Temple's bound by hand for the lowest S level of charges −3, −2, +7 with masses 1, 1, ∞

Particles 1, 2 and 3 have charges −3, −2, +7 and masses 1, 1, ∞, and move in continuous space. With ħ = 1,
H = p₁²/2 + p₂²/2 − 21/r₁ − 14/r₂ + 6/r₁₂,
where r₁ and r₂ are measured from particle 3.
The S sector has L = 0 and even parity. Its continuum starts at E∞ = −220.5, the 1s energy of the pair (1, 3). Enclose its lowest level E₁ with a single exponential, relative to the binding energy B = E∞ − E₁.

Bounds are rounded outwards (lower ones down, upper ones up). Gaps and the final percentages come from the printed numbers.

The next level. Removing the positive term 6/r₁₂ lowers the first levels to −318.5 (1s1s), −245 (1s2s) and −231.38… (1s3s). On 1s1s and 1s2s, r₁₂ has the matrix D ≈ [0.13229, −0.035473; −0.035473, 0.43576], and by Cauchy–Schwarz 1/r₁₂ is at least the operator that is D⁻¹ on them and 0 elsewhere (Bazley's projection). Adding 6D⁻¹ to their energies gives [−272.13, 3.77; 3.77, −230.92], with eigenvalues −272.47 and −230.58. 1s3s and the higher states stay put, so, rounding down, E₂ ≥ −231.4. With no level in between, (H − E₁)(H + 231.4) ≥ 0, which is Temple's E₁ ≥ ⟨H⟩ − σ²/(−231.4 − ⟨H⟩) for a state with ⟨H⟩ < −231.4 and variance σ².

An uncorrelated function. Take φ = exp(−20.5r₁ − 11r₂), with θᵢ the angle at particle i:
Hφ/φ = −270.625 − 0.5/r₁ − 3/r₂ + 6/r₁₂.
Here ⟨1/r₁⟩ = 20.5, ⟨1/r₂⟩ = 11 and ⟨1/r₁₂⟩ ≈ 8.7856, so ⟨H⟩ ≈ −270.625 − 10.250 − 33.000 + 52.714 = −261.161, which rounds up to −261.16. Also ⟨1/r₁₂²⟩ ≈ 134.14, ⟨1/r₁²⟩ = 840.5, ⟨1/(r₁r₁₂)⟩ ≈ 198.00, ⟨1/r₂²⟩ = 242 and ⟨1/(r₂r₁₂)⟩ = 515944/3969. The covariances of 1/r₁, 1/r₂ and 1/r₁₂ are
[420, 0, 17.9; 0, 121, 33.4; 17.9, 33.4, 57.0].
Weighted by the coefficients in Hφ/φ, the diagonal gives 105 + 1089 + 2052 and the cross terms −1310, so σ² ≈ 1936. Subtracting 1936/29.76 gives −326.3 ≤ E₁ ≤ −261.16.

A correlated function. Take φ = exp(−21r₁ − 13.5r₂ + 1.85r₁₂):
Hφ/φ = −315.0475 − 0.5/r₂ + 2.3/r₁₂ + 38.85 cos θ₁ + 24.975 cos θ₂.
Here ⟨1/r₂⟩ ≈ 12.043, ⟨1/r₁₂⟩ ≈ 8.7825, ⟨cos θ₁⟩ ≈ 0.50631 and ⟨cos θ₂⟩ ≈ 0.78759, so ⟨H⟩ ≈ −315.0475 − 6.0215 + 20.1998 + 19.6701 + 19.6701 = −261.529, which rounds up to −261.52. The covariances of 1/r₂, 1/r₁₂, cos θ₁ and cos θ₂ are
[151.52, 34.564, 1.6459, −1.7537; 34.564, 53.747, −0.55681, −0.86615; 1.6459, −0.55681, 0.24487, −0.041245; −1.7537, −0.86615, −0.041245, 0.10910].
Weighted by the coefficients in Hφ/φ, the diagonal gives 37.88 + 284.32 + 369.59 + 68.05 and the cross terms −378.70, so σ² ≈ 381.1. Subtracting 381.1/30.12 gives −274.18 ≤ E₁ ≤ −261.52.

For scale, a separate calculation with 91 Hylleraas terms gives −262.8475 ≤ E₁ ≤ −262.8461, whose upper end gives B ≈ 42.3. These are several choices of exp(−αr₁ − βr₂ + γr₁₂), some tuned on a coarse grid:
choice | α, β, γ | E₁ ≤ | σ² | E₁ ≥ | gap/B
hydrogenic | 21, 14, 0 | −256.00 | 2810 | −371 | 2.7
tuned for ⟨H⟩ at γ = 0 | 20.5, 10.5, 0 | −261.25 | 1950 | −326.6 | 1.5
tuned for Temple at γ = 0 | 20.5, 11, 0 | −261.16 | 1936 | −326.3 | 1.5
tuned for ⟨H⟩ | 21, 12, 1.45 | −262.31 | 533.6 | −279.58 | 0.41
tuned for Temple | 21, 13.5, 1.85 | −261.52 | 381.1 | −274.18 | 0.30
exact cusps | 21, 14, 3 | −260.39 | 912.5 | −291.87 | 0.74

One more term, ψ = (1 + t f) exp(−21r₁ − 13.5r₂ + 1.85r₁₂), with t chosen for the lower bound:
f | t | E₁ ≤ | σ² | E₁ ≥ | gap/B
r₁₂² | −1.4 | −261.14 | 332 | −272.31 | 0.26
r₁r₂ cos θ₃ | 5.4 | −261.82 | 245 | −269.88 | 0.19
(r₁ − r₂)² | 0.61 | −261.659 | 366.5 | −273.78 | 0.29
r₂² | 5.1 | −262.29 | 328.5 | −272.93 | 0.25
The table leaves out f = r₁₂, r₁r₂, r₁, r₂ and (r₁₂ − r₂), each of which removes under 3% of the lower bound's error. For f = r₁r₂ cos θ₃, in Lehmann's form, E₁ ≥ −231.4 + ‖(H + 231.4)ψ‖²/⟨ψ|H + 231.4|ψ⟩ ≈ −231.4 − (1289 − 45.48t + 4.026t²)/(30.13 + 0.07667t − 0.01279t²), which at t = 5.4 is at least −269.88.

Measured from −262.8461, that function's upper bound is 2.4% of B higher and its lower bound 17% lower, against 130% without repulsion. Bazley's small matrix itself gives E₁ ≥ −272.5, which is 23% lower.